Bounds from closed walks for the mass-imbalanced Hubbard model on a chain with four-rings, hexagons and four sites per cell at n = 1

Spin-½ electrons move on an infinite one-dimensional lattice with sites A, B, C and D in each cell. Each cell's bonds, with the far end's cell offset in brackets, are of two types:
  α: A–C, A–D, B–C, B–D, with t↑ = 1, t↓ = 0.2
  β: C–D(1), D–C(1), with t↑ = 2, t↓ = 0.4
Coordination numbers are 2 for A and B, and 4 for C and D.

  H = Σ_bonds [−t↑ T↑_ij − t↓ T↓_ij] + Σ_sites U d_i,

with T↑_ij = c†_i↑ c_j↑ + h.c., T↓_ij = c†_i↓ c_j↓ + h.c., n_i = n_i↑ + n_i↓ and d_i = n_i↑ n_i↓. Here U = 5. There is n = 1 electron per site, with any magnetization, and e is the ground-state energy per site. What do closed walks prove about e and ⟨d⟩?

Bounds are rounded outwards (lower ones down, upper ones up). Gaps come from the printed bounds, as does the percentage after “at least”, which is rounded down.

The Langer–Mattis bound. The lattice is bipartite, so averaging over particle–hole conjugation makes every ⟨n_iσ⟩ = ½. Then b_iσ = (2n_i,−σ − 1)c_iσ has {b, b†} = 1 and ⟨{c, b†}⟩ = 0, so c and b obey Pauli's principle as two orbitals would. Since d = (c†b + b†c)/4 + n_σ/2, H is quadratic in them apart from U/4 per site, and a level ε of the spin-up hopping matrix gives the block [[ε, 25/24], [25/24, 0]] for spin up and 0.2 times that for spin down, with U shared in the ratio of the hoppings. Filling the negative levels gives
  e ≥ 1.25 − avg √(0.36ε² + 1.5625),
where avg is the mean over that matrix's spectrum. Freezing the down spins on either sublattice, with equal probability, puts the up spins in a staggered potential ±2.5, so
  e ≤ 1.25 − avg √(0.25ε² + 1.5625).

At wave number k the levels solve ε⁴ − (12 + 8 cos 2k)ε² + (16 cos k)ε = 0. Let w count the walks of j steps to each site, weighted by the product of their t. Then Σw², averaged over the start, is M_2j = avg ε^2j.
  From A (and likewise B), by j:
    1: 1 on C, D. Σw² = 2.
    2: 2 on C(−1), D(−1), A, B, C(1), D(1). Σw² = 24.
    3: 12 on C, D; 4 on C(−2), D(−2), A(−1), B(−1), A(1), B(1), C(2), D(2). Σw² = 416.
    4: 40 on C(−1), D(−1), C(1), D(1); 24 on A, B; 8 on C(−3), D(−3), A(−2), B(−2), A(2), B(2), C(3), D(3). Σw² = 8064.
    5: 208 on C, D; 112 on C(−2), D(−2), C(2), D(2); 80 on A(−1), B(−1), A(1), B(1); 16 on C(−4), D(−4), A(−3), B(−3), A(3), B(3), C(4), D(4). Σw² = 164352.
    6: 800 on C(−1), D(−1), C(1), D(1); 416 on A, B; 288 on C(−3), D(−3), C(3), D(3); 224 on A(−2), B(−2), A(2), B(2); 32 on C(−5), D(−5), A(−4), B(−4), A(4), B(4), C(5), D(5). Σw² = 3446784.
  From C (and likewise D), by j:
    1: 2 on D(−1), D(1); 1 on A, B. Σw² = 10.
    2: 10 on C; 4 on C(−2), C(2); 2 on A(−1), B(−1), D, A(1), B(1). Σw² = 152.
    3: 32 on D(−1), D(1); 12 on A, B; 8 on D(−3), C(−1), C(1), D(3); 4 on A(−2), B(−2), A(2), B(2). Σw² = 2656.
    4: 152 on C; 88 on C(−2), C(2); 56 on D; 40 on A(−1), B(−1), A(1), B(1); 24 on D(−2), D(2); 16 on C(−4), C(4); 8 on A(−3), B(−3), A(3), B(3). Σw² = 50048.
    5: 560 on D(−1), D(1); 240 on C(−1), C(1); 224 on D(−3), D(3); 208 on A, B; 112 on A(−2), B(−2), A(2), B(2); 64 on C(−3), C(3); 32 on D(−5), D(5); 16 on A(−4), B(−4), A(4), B(4). Σw² = 990720.
    6: 2656 on C; 1792 on C(−2), C(2); 1376 on D; 832 on D(−2), D(2); 800 on 4 sites; 544 on C(−4), C(4); 288 on 4 sites; 160 on D(−4), D(4); 64 on C(−6), C(6); 32 on 4 sites. Σw² = 20301824.
So M_2 = (2 × 2 + 2 × 10)/4 = 6, M_4 = (2 × 24 + 2 × 152)/4 = 88, M_6 = (2 × 416 + 2 × 2656)/4 = 1536, M_8 = (2 × 8064 + 2 × 50048)/4 = 29056, M_10 = 577536 and M_12 = 11874304.

In x = ε², the square root has negative even derivatives and positive odd ones. So Gauss's quadrature overestimates its mean, and Radau's, with an extra node at x = 0, underestimates it.
  One Gauss node, at M_2: e ≥ 1.25 − √(0.36 × 6 + 1.5625) ≥ −0.6794.
  One Radau node, at M_4/M_2 = 44/3 with weight M_2²/M_4 = 9/22: 1.25 − (13/22) × 1.25 − (9/22)√(0.25 × 44/3 + 1.5625) gives e ≤ −0.4241.
More nodes are zeros of the orthogonal polynomials P_(j+1) = εP_j − a_j P_(j−1), with a_j = 6, 26/3, 184/39, 2160/299, 689/115, 1541/265. Each sum is of weight × square root, and its bound is certified from unrounded values.
  Gauss, to M_6: 13x² − 252x + 368 = 0 at 1.59088 and 17.79374; 0.72788 × 1.46124 + 0.27212 × 2.82281 ≈ 1.83175, so e ≥ −0.5818.
  Radau, to M_8: 23x² − 612x + 3088 = 0 at 6.76640 and 19.84230; 0.46632 × 1.25000 + 0.35098 × 1.80391 + 0.18270 × 2.55403 ≈ 1.68266, so e ≤ −0.4326.
  Gauss, to M_10: 5x³ − 163x² + 1252x − 848 = 0 at 0.74860, 10.72263 and 21.12877; 0.60730 × 1.35351 + 0.26445 × 2.32866 + 0.12825 × 3.02801 ≈ 1.82614, so e ≥ −0.5762.
  Radau, to M_12: 53x³ − 2036x² + 21472x − 50368 = 0 at 3.27732, 13.24552 and 21.89225; 0.38310 × 1.25000 + 0.30211 × 1.54332 + 0.21761 × 2.20769 + 0.09718 × 2.65246 ≈ 1.68331, so e ≤ −0.4333.
Walks of 16, 24 or 32 steps give −0.5756 ≤ e ≤ −0.4333, in <0.1 s. By Radau's rule the lower formula is at most −0.5755.

Anderson's bound instead spreads one cell of H − μN over equivalent terms of an operator h on the sites C0 A1 B1 C1 D1 C2, numbered from 1, and takes its lowest level over all particle numbers. Sites are named by position, so B1 is site B of cell 1. The best weights, at μ = 2.5, round to
  h = −0.16(T↓_24 + T↓_34)/2 − 0.64(T↓_25 + T↓_35)/2 − 0.8(T↓_15 + T↓_56)/2 − 0.64(T↑_24 + T↑_34)/2 − 3.36(T↑_25 + T↑_35)/2 − 4(T↑_15 + T↑_56)/2 + 10(d_2 + d_3)/2 + 0.15(d_1 + d_6)/2 − 0.04 d_4 + 9.89 d_5 − 5(n_2 + n_3)/2 − 0.07(n_1 + n_6)/2 + 0.02 n_4 − 4.95 n_5.
With 0, 1, 2, … electrons the lowest levels are about 0.00, −7.25, −9.75, −11.84, −12.272, −12.295, −12.294, −12.294, −12.266, −11.83, −9.75, −7.25, 0.00. The proved minimum gives e ≥ [−12.2946 + 2.5 × 4]/4 ≥ −0.5737. A separate certificate, not shown, has less rounded coefficients, and its own minimum over all particle numbers gives −0.5734.
Below, U varies, and the best bounds' gap is relative to |upper bound|. The upper bound is the better of the frozen state and a staggered Fermi sea.
U | Langer–Mattis | cluster | upper bound | gap
1.25 | −0.9142 | −0.9784 | −0.8357 | 9.4%
2.5 | −0.7695 | −0.8094 | −0.6243 | 23%
5 | −0.5756 | −0.5734 | −0.4333 | 32%
10 | −0.3689 | −0.3335 | −0.2666 | 25%
20 | −0.2059 | −0.1710 | −0.1449 | 18%
The cluster is better at U = 5, 10 and 20. At large U the two formulas tend to −4.32/|U| and −3/|U|.

At U = 5, a matrix-product state of bond dimension 100 improves the upper bound to −0.4872, so at least 37% of the gap between the two 32-step bounds lies on the upper side. Thus −0.5734 ≤ e ≤ −0.4872. The lower bound comes from the separate certificate for the cluster. Since e is concave in U with slope ⟨d⟩, the chord to U = 10 gives ⟨d⟩ ≥ (−0.3335 + 0.4872)/5 ≥ 0.030, and that to U = 2.5 gives ⟨d⟩ ≤ (−0.4872 + 0.7695)/2.5 ≤ 0.113. Uncertified, the lower formula's slope is 0.060, and the best trial state has 0.062.